Weighted clusters for the transverse-field Ising ferromagnet on the CdSO₄ net, J = (−1, −1), h = 2

Spins 1/2 with Pauli matrices X, Y, Z sit on the infinite CdSO₄ net (layers of parallel chains, stacked crosswise). Its 3D cell has two sites (A1, A2), and A1(1,0,0) is A1 shifted by (1,0,0) cells. Each cell's four bonds form two symmetry classes:
class 1, J₁ = −1: A1–A1(1,0,0), A2–A2(0,1,0) (making chains)
class 2, J₂ = −1: A1–A2, A1–A2(0,0,1) (making chains)
H = Σ J ZᵢZⱼ − h Σ Xᵢ counts each bond once, with h = 2. Bound the ground-state energy per site, e.

Bounds are rounded outwards (lower ones down, upper ones up). Unless stated otherwise, gaps and percentages come from the printed numbers.

Let z₁, z₂ be the means of ⟨ZZ⟩ over each class and x that of ⟨X⟩ over the sites. Then e = −z₁ − z₂ − 2x. A site's X term anticommutes with its half of its bonds, of norm 2. Their squares add, so e ≥ −√(2² + 2²) ≥ −2.8285.

Any state bounds e from above. These repeat a unit along the given cell vectors, perhaps with commuting or disjoint gates on top, so that interval arithmetic can evaluate them on the infinite lattice.
optimized unit | repeated by | e ≤
two unentangled spins | (1,0,0) (0,1,0) (0,0,1) | −2.5 + 10⁻⁶
two spins with 4 commuting gates exp(−iθSᶻSᶻ), one a bond, in local axes | (1,0,0) (0,1,0) (0,0,1) | −2.5104
one 16-site cluster | (2,0,0) (0,2,1) (0,2,−1) | −2.5065
one 16-site cluster joined by four 4-site gates | (2,0,0) (0,2,1) (0,2,−1) | −2.5110

For Anderson's cluster bound, spread one cell's total couplings, −2 for z₁, −2 for z₂ and −4 for x, over the matching terms in a cluster, to make an operator W. Averaged over its symmetry copies, ⟨W⟩ = 2e in the ground state, so e ≥ λ/2 for its lowest eigenvalue λ. The weights can be tuned, and other terms added with weights that cancel over equivalent places, since neither changes that average. These are six of 44 clusters tried with tuned weights, each the best trade-off of bound and simplicity in its size range, except IV, picked as a weaker contrast:
I, A1 with its four neighbours: A1, A1(1,0,0), A1(−1,0,0), A2, A2(0,0,1)
II, A1 with its four neighbours and two further sites: A1, A1(−1,0,0), A1(1,0,0), A2, A2(0,0,1), A2(−1,0,0), A2(−1,0,1)
III, a class-2 bond with its six neighbours: A1, A2, A1(0,0,−1), A2(0,0,1), A1(1,0,0), A1(−1,0,0), A2(0,1,0), A2(0,−1,0)
IV, A1 with two of its four neighbours and six further sites: A1, A2, A2(0,0,1), A2(0,1,0), A2(0,−1,0), A2(0,1,1), A2(0,−1,1), A1(0,1,0), A1(0,−1,0)
V, A1 with its four neighbours and six further sites: A1, A1(1,0,0), A1(−1,0,0), A2, A2(0,0,1), A1(2,0,0), A1(−2,0,0), A2(1,0,0), A2(−1,0,0), A2(1,0,1), A2(−1,0,1)
VI, A1 with its four neighbours and eight further sites: A1, A1(1,0,0), A1(−1,0,0), A2, A2(0,0,1), A1(0,0,1), A1(0,0,−1), A1(2,0,0), A1(−2,0,0), A2(1,0,0), A2(−1,0,0), A2(1,0,1), A2(−1,0,1)

The table has certified lower bounds on e, with the number of free weights in brackets. The gap is from a row's best bound to the best trial state's energy, relative to that energy's magnitude, 2.5110.
cluster | sites | bonds by class | equal weights | tuned weights | added pair terms | added three-site terms | gap | seconds
I | 5 | 2+2 | −2.6785 | −2.5592 (2) | none free | none free | 1.9% | 0.1
II | 7 | 2+4 | −2.7101 | −2.5367 (6) | −2.5301 (19) | −2.5290 (73) | 0.72% | 0.8
III | 8 | 4+3 | −2.6742 | −2.5284 (3) | −2.5249 (8) | −2.5248 (24) | 0.55% | 1
IV | 9 | 4+6 | −2.5655 | −2.5379 (4) | −2.5348 (12) | −2.5347 (50) | 0.94% | 1
V | 11 | 4+6 | −2.6857 | −2.5205 (6) | −2.5180 (25) | −2.5176 (136) | 0.26% | 38
VI | 13 | 4+8 | −2.7120 | −2.5187 (8) | −2.5140 (35) | not run | 0.12% | 32
On VI, tuned weights close 96% of the gap from −2.7120 and added pair terms 2.3%. The 8 sites of III beat the 9 of IV by 0.0099.

Number the sites of V from 1 to 11. Each row's terms share its weight evenly.
for | terms | equal weight | mean in a ground state of that W | tuned weight
z₁ | 1–2, 1–3 | −1 | 0.878 | −1.51
z₁ | 2–6, 3–7 | −1 | 0.745 | −0.49
z₂ | 1–4, 1–5 | −2/3 | 0.624 | −0.92
z₂ | 2–8, 2–10, 3–9, 3–11 | −4/3 | 0.615 | −1.08
x | 1 | −4/11 | 0.312 | −1.24
x | 2, 3 | −8/11 | 0.343 | −1.56
x | 4, 5 | −8/11 | 0.768 | −0.44
x | 6, 7 | −8/11 | 0.641 | −0.24
x | 8, 9, 10, 11 | −16/11 | 0.774 | −0.52
Equal weights let x be 0.312 on site 1 but 0.774 on the equivalent site 8. Tuning gives these two terms the weights −1.2 and −0.13, and both means become 0.550 in a mixture of the tuned W's lowest states. With these rounded weights, interval Cholesky factorization proves W ≥ −5.0409, so e ≥ −2.5205.

That optimum still tells apart operators that the lattice makes equivalent. Added terms equalize the sets (a) and (b) in turn, each the best of up to four tried, using four of the 19 further free weights.
set | added terms | mean just before its turn | weight
(a) | Z₁Z₈, Z₁Z₉, Z₁Z₁₀, Z₁Z₁₁ | 0.685 | −0.64
(a) | Z₂Z₄, Z₂Z₅, Z₃Z₄, Z₃Z₅ | 0.692 | 0.27
(a) | Z₆Z₈, Z₆Z₁₀, Z₇Z₉, Z₇Z₁₁ | 0.706 | 0.37
(b) | Y₁Y₈, Y₁Y₉, Y₁Y₁₀, Y₁Y₁₁ | −0.015 | −0.14
(b) | Y₂Y₄, Y₂Y₅, Y₃Y₄, Y₃Y₅ | −0.008 | 0.06
(b) | Y₆Y₈, Y₆Y₁₀, Y₇Y₉, Y₇Y₁₁ | 0.010 | 0.08
The nine earlier weights are now −1.54, −0.46, −1.12, −0.88, −1.7, −1.31, −0.41, −0.02, −0.56. With this rounding, W ≥ −5.0364, so e ≥ −2.5182, a gain of 0.0023. With unrounded weights, the two steps bring 65% and 35% of the gain. The table's −2.5180 comes from a separate certificate, with all 25 free weights tuned to seven decimals.

The best lower bound is the table's entry for VI with added pair terms, whose certificate isn't printed. So −2.5140 ≤ e ≤ −2.5110, which is 0.0110 to 0.0140 below the unentangled state's −2.5. Quantum Monte Carlo on 1200 sites at temperature 1/10 gives an uncertified −2.5116 ± 0.0005.
uncertified mean | optimum of cluster VI | best trial state | difference × coefficient in e
z₁ | 0.7235 | 0.7328 | −0.0093
z₂ | 0.7233 | 0.7328 | −0.0095
x | 0.5335 | 0.5227 | 0.0216
The last column adds up to 0.0028, which differs from cluster VI's gap of 0.0030 owing to rounding.

Retuning cluster V, without added terms, at other values of h gives these bounds, beside its uncertified means:
h | e ≥ | z₁ | z₂ | x
0.5 | −2.0314 | 0.98 | 0.98 | 0.13
1 | −2.1261 | 0.94 | 0.94 | 0.25
1.5 | −2.2868 | 0.85 | 0.85 | 0.39
2.5 | −2.8419 | 0.50 | 0.51 | 0.73
3 | −3.2445 | 0.32 | 0.34 | 0.86
4 | −4.1581 | 0.18 | 0.19 | 0.95
Used as a trial state at another h, the original ground state has energy e + (−x)(h − 2), which can't be below that row's bound. Since e ≤ −2.5110, h = 2.5 gives x ≤ (−2.8419 + 2.5110)/(−0.5) ≤ 0.662 and h = 1.5 gives x ≥ (−2.2868 + 2.5110)/0.5 ≥ 0.448.